Temple and Schur bounds for V₆ as a singly bridged pair of triangles

All 6 sites are V⁴⁺ (s = 1/2). H = Σ J Sᵢ·Sⱼ over 7 bonds (model values, cm⁻¹):
J = 120 on 1–3, 4–6
J = 100 on 3–4
J = 45 on 1–2
J = 40 on 2–3, 4–5, 5–6
Bound E(S), the lowest energy of total spin S, and find the ground state's spin.

Bounds are rounded outwards (lower ones down, upper ones up), and the squared elements w and the terms of Schur's sum are rounded up. Errors and differences come from the printed numbers.

With S(…) summing spins, H is H₀ = 120 S₁·S₃ + 40 S(1,3)·S₂ + 120 S₄·S₆ + 40 S(4,6)·S₅ plus V = 5 S₁·S₂ + 100 S₃·S₄. If S(1,3), S(1,2,3), S(4,6) and S(4,5,6) have spins a, b, c and d, H₀ has Kambe's levels ε = 40 a(a+1) + 20 b(b+1) + 40 c(c+1) + 20 d(d+1) − 210. Piece by piece,
  5 S₁·S₂ ≥ −5×(1/2)×(1/2 + 1) = −3.75
  100 S₃·S₄ ≥ −100×(1/2)×(1/2 + 1) = −75
So V ≥ −3.75 − 75 = −78.75.

By Weyl, a sector's nth level is at least its nth ε − 78.75; ρ is this bound for n = 2. Its first Kambe state has ⟨H⟩ = η ≥ E, where each bond of V adds J × projection factors × the dot product of the groups it joins. V's squared elements w to other states follow from 6j symbols, and only nonzero ones are listed. Temple gives E ≥ η − Σw/(ρ − η) if η < ρ. The Schur complement gives E ≥ L if L < ρ and Σ w/(ε − 78.75 − L) ≤ η − L.

S = 0, 5 multiplets: (a, b, c, d) = (0, 1/2, 0, 1/2) at ε = −180, (0, 1/2, 1, 1/2) at −100, (1, 1/2, 0, 1/2) at −100, (1, 1/2, 1, 1/2) at −20, …
  η = −180 + 0 + 0 = −180, and ρ = −178.75.
  To (1, 1/2, 0, 1/2) at −100: w = 5²×3/16 = 4.6875
  To (1, 1/2, 1, 1/2) at −20: w = 100²×1/16 = 625
  To (1, 3/2, 1, 3/2) at 100: w = 100²×1/8 = 1250
  Temple: E ≥ −180 − 1879.6875/1.25 ≥ −1683.8, worse than Weyl's −258.75.
  Schur: L = −192.9 works, as 4.6875/14.15 + 625/94.15 + 1250/214.15 ≤ 0.34 + 6.64 + 5.84 = 12.82 ≤ 12.9.

S = 1, 9 multiplets: (a, b, c, d) = (0, 1/2, 0, 1/2) at ε = −180, (0, 1/2, 1, 1/2) at −100, (1, 1/2, 0, 1/2) at −100, (0, 1/2, 1, 3/2) at −40, …
  η = −180 + 0 + 0 = −180, and ρ = −178.75.
  To (1, 1/2, 0, 1/2) at −100: w = 5²×3/16 = 4.6875
  To (1, 1/2, 1, 1/2) at −20: w = 100²×1/144 < 69.45
  To (1, 1/2, 1, 3/2) at 40: w = 100²×1/18 < 555.6
  To (1, 3/2, 1, 1/2) at 40: w = 100²×1/18 < 555.6
  To (1, 3/2, 1, 3/2) at 100: w = 100²×5/72 < 694.5
  Temple: E ≥ −180 − 1879.8375/1.25 ≥ −1683.9, worse than Weyl's −258.75.
  Schur: L = −191.7 works, as 4.6875/12.95 + 69.45/92.95 + 555.6/152.95 + 555.6/152.95 + 694.5/212.95 ≤ 0.37 + 0.75 + 3.64 + 3.64 + 3.27 = 11.67 ≤ 11.7.

Diagonalization certifies −190.93 ≤ E(0) ≤ −190.92. Errors from that upper end, relative to η − E ≈ −180 + 190.92 = 10.92, with Schur and Ritz keeping the lowest Kambe states exactly:
  Weyl: ≥ −258.75 (621%)
  Temple: ≥ −1683.8 (13671%)
  1 state: ≥ −192.9 (18%), ≤ −180 (100%)
  3 states: ≥ −193.9 (27%), ≤ −180.0 (100%)
  4 states: ≥ −191.74 (7.5%), ≤ −186.7 (39%)
Schur's bound holds at every size, but need not rise with it.
Second-order perturbation theory, −180 − 4.6875/80 − 625/160 − 1250/280 ≈ −188.4, is too high by 23% of η − E.

For other spins Weyl gives E(2) ≥ −118.75 from (0, 1/2, 1, 3/2), E(3) ≥ 21.25 from (1, 3/2, 1, 3/2). That leaves S = 0 and 1 open. With every sector diagonalized, E(0) ≤ −190.92 and any other spin has E ≥ −189.8, so 0 is lowest, by at least 1.12 cm⁻¹.